An entropy bound for a polygonal well

(a) A particle in the plane has H = −∇² + N² (ħ²/2m = 1), where N = max[|y − 2x|, |−2y|]. Enclose its lowest energy E₀.
(b) As in (a), with N = max[|y − 3x|, |−2y|].
(c) As in (a), with N = max[|y − 6x|, |−2y|].

Bounds are rounded outwards (lower ones down, upper ones up). Percentage gaps come from the rounded numbers as printed.

(a) Cut the polygon N ≤ 1 into triangles from the origin, which come in opposite pairs. Half of the polygon's sides are
  y − 2x = 1 from (−1/4, 1/2) to (−3/4, −1/2): area 1/4, |∇N|² = 5
  −2y = 1 from (−3/4, −1/2) to (1/4, −1/2): area 1/4, |∇N|² = 4
So its area is A = 2(1/4 + 1/4) = 1, and |∇N|² has the mean μ = 2(5/4 + 1) = 9/2.

The logarithmic Sobolev inequality and Gibbs's principle give βE₀ ≥ 2 + ln(πβ/Z) for every β > 0, where Z = ∫exp(−βN²) = A/β. The best β makes the right side 2. The logarithmic Sobolev bound is E₀ ≥ 2√(π/A) = 2√(π) = 2√π > 3.54.

A maximum exceeds an average, so N² ≥ (1/2)(y − 2x)² + (1/2)(−2y)² = 2x² − 2xy + 5y²/2. With that oscillator's matrix M, E₀ ≥ √(tr M + 2√det M) = √(9/2 + 2√4) = √34/2 > 2.91, which is worse.

The state exp(−aN²/2) has the energy μa + 1/a. The best width of the trial state gives E₀ ≤ 2√μ = 2√(9/2) = 3√2 < 4.25.

So 3.54 ≤ E₀ ≤ 4.25, a gap of 17% of the upper bound. A grid gives about 3.69 (uncertified).

(b) Half of the polygon's sides are
  y − 3x = 1 from (−1/6, 1/2) to (−1/2, −1/2): area 1/6, |∇N|² = 10
  −2y = 1 from (−1/2, −1/2) to (1/6, −1/2): area 1/6, |∇N|² = 4
So its area is A = 2(1/6 + 1/6) = 2/3, and |∇N|² has the mean μ = 2(5/3 + 2/3)/(2/3) = 7.

The logarithmic Sobolev bound is E₀ ≥ 2√(π/A) = 2√(3π/2) = √6·√π > 4.34.

A maximum exceeds an average, so N² ≥ (2/3)(y − 3x)² + (1/3)(−2y)² = 6x² − 4xy + 2y². With that oscillator's matrix M, E₀ ≥ √(tr M + 2√det M) = √(8 + 2√8) = √(8 + 4√2) > 3.69, which is worse.

The best width of the trial state gives E₀ ≤ 2√μ = 2√7 < 5.30.

So 4.34 ≤ E₀ ≤ 5.30, a gap of 18% of the upper bound. A grid gives about 4.60 (uncertified).

(c) Half of the polygon's sides are
  y − 6x = 1 from (−1/12, 1/2) to (−1/4, −1/2): area 1/12, |∇N|² = 37
  −2y = 1 from (−1/4, −1/2) to (1/12, −1/2): area 1/12, |∇N|² = 4
So its area is A = 2(1/12 + 1/12) = 1/3, and |∇N|² has the mean μ = 2(37/12 + 1/3)/(1/3) = 41/2.

The logarithmic Sobolev bound is E₀ ≥ 2√(π/A) = 2√(3π) = 2√3·√π > 6.13.

A maximum exceeds an average, so N² ≥ (7/8)(y − 6x)² + (1/8)(−2y)² = 63x²/2 − 21xy/2 + 11y²/8. With that oscillator's matrix M, E₀ ≥ √(tr M + 2√det M) = √(263/8 + 2√(63/4)) = √(263/8 + 3√7) > 6.38, which is better.

The best width of the trial state gives E₀ ≤ 2√μ = 2√(41/2) = √82 < 9.06.

So 6.38 ≤ E₀ ≤ 9.06, a gap of 30% of the upper bound. A grid gives about 7.43 (uncertified).